2 particles with the Riesz repulsion 1/r⁹ in a periodic 3D cell

2 identical classical particles lie in a periodic cell of volume 2, which is a 2 : 2 : 1 box. They and their images interact by v(r) = 1/r⁹. Enclose e₀, the least value of the energy per particle e.

Bounds, including those on the frustration, are rounded outwards (lower ones down, upper ones up). Gaps come from the printed bounds.

The edges are 1.587, 1.587, 0.794, and the wave exp(2πik·x) with indices (n₁ n₂ n₃) has k² = q/2.52, where q = n₁² + n₂² + 4n₃². Take Ewald's split v = s + w with s = ∫ exp(−τr²) τ^(7/2) dτ/Γ(9/2) over τ > π, and let a hat denote the Fourier transform. Then e = b + ½ Σ s(r) + ½ Σ m ŵ(k). The first sum is over a particle's partners and images, averaged over particles, and the second over k ≠ 0, with m = |Σ exp(2πik·x)|²/4. The constant is b = [ŵ(0) − w(0)]/2 = 0.8246272. Both sums are nonnegative, and a particle's own images give 7.317, so e₀ ≥ 8.141.

A Bravais lattice fits if its reciprocal basis has integer indices with determinant ±2. The best found are:
basis | q | first three r (partners) | ½ Σ s | ½ Σ m ŵ | e, at most
(1 −1 0) (1 1 0) (1 0 1) | 2, 2, 5 | 0.794 (2), 1.191 (8), 1.587 (6) | 7.690612 | 0.447904 | 8.963144
(1 1 0) (1 −1 0) (0 0 1) | 2, 2, 4 | 0.794 (2), 1.122 (4), 1.375 (8) | 7.7509 | 0.4510 | 9.0266
(1 0 0) (0 2 0) (0 1 1) | 1, 4, 5 | 0.794 (2), 0.887 (4), 1.431 (4) | 12.25 | 0.97 | 14.05
(1 0 0) (0 2 0) (0 0 1) | 1, 4, 4 | 0.794 (4), 1.122 (4), 1.587 (6) | 15.014 | 0.983 | 16.83
None of 304 numerical descents beats the first.

Following Delsarte and Yudin, move a function g(x) = Σ g_k cos(2πk·x)/2 from the first sum to the second. Both stay nonnegative if g lies below s summed over images and g_k ≥ −ŵ(k), and the bound rises by [g₀ − g(0)]/2. Linear programs find g, and Taylor bounds on boxes prove the inequality. Gaps are relative to the 8.14 between b and the upper bound. Unused waves have g_k = 0, so their ½ Σ m ŵ is dropped, which is listed for the best trial on the same scale. The relaxed (dual) optimum can give an unused wave an impossible m ≤ −0.002, and the first with k² < 5.5 is named.
q up to | waves | lower bound | gap | dropped | violated | seconds
1 | 4 | 8.514 | 5.5% | 5.5% | – | 0.09
2 | 8 | 8.9274 | 0.44% | 0.44% | – | 0.1
6 | 38 | 8.962918 | 0.0028% | under 0.1% | – | 0.1 (second of two passes)
9 | 70 | 8.963125 | 0.00023% | under 0.1% | – | 0.1
So 8.963125 ≤ e₀ ≤ 8.963144. The smallest gaps also reflect the solver's tolerance, which tightens from row to row.

Some waves of the best certificate, with m averaged over those related by symmetry (uncertified; 0 means zero within the solvers' tolerance):
indices | number | q | k | ŵ | ŵ + g_k | m, relaxed | m, trial
(1 0 0) | 4 | 1 | 0.630 | 0.935 | 0.037 | 0 | 0
(1 1 0) | 4 | 2 | 0.891 | 0.206 | 0 | 1 | 1
(0 0 1) | 2 | 4 | 1.260 | 0.0118 | 0.010 | 0 | 0
(2 0 0) | 4 | 4 | 1.260 | 0.0118 | 0 | 1 | 1
(1 0 1) | 8 | 5 | 1.409 | 0.00295 | 0 | 1 | 1
(2 1 0) | 8 | 5 | 1.409 | 0.00295 | 0.0064 | 0 | 0
(1 1 1) | 8 | 6 | 1.543 | 0.000750 | 0.0026 | 0 | 0
(2 0 1) | 8 | 8 | 1.782 | 5.04×10⁻⁵ | 0.0025 | 0 | 0
(2 2 0) | 4 | 8 | 1.782 | 5.04×10⁻⁵ | 0 | 1 | 1

The infinite fcc crystal has e = 2.208391. This cell provably frustrates it, by between 6.75 and 6.76 per particle.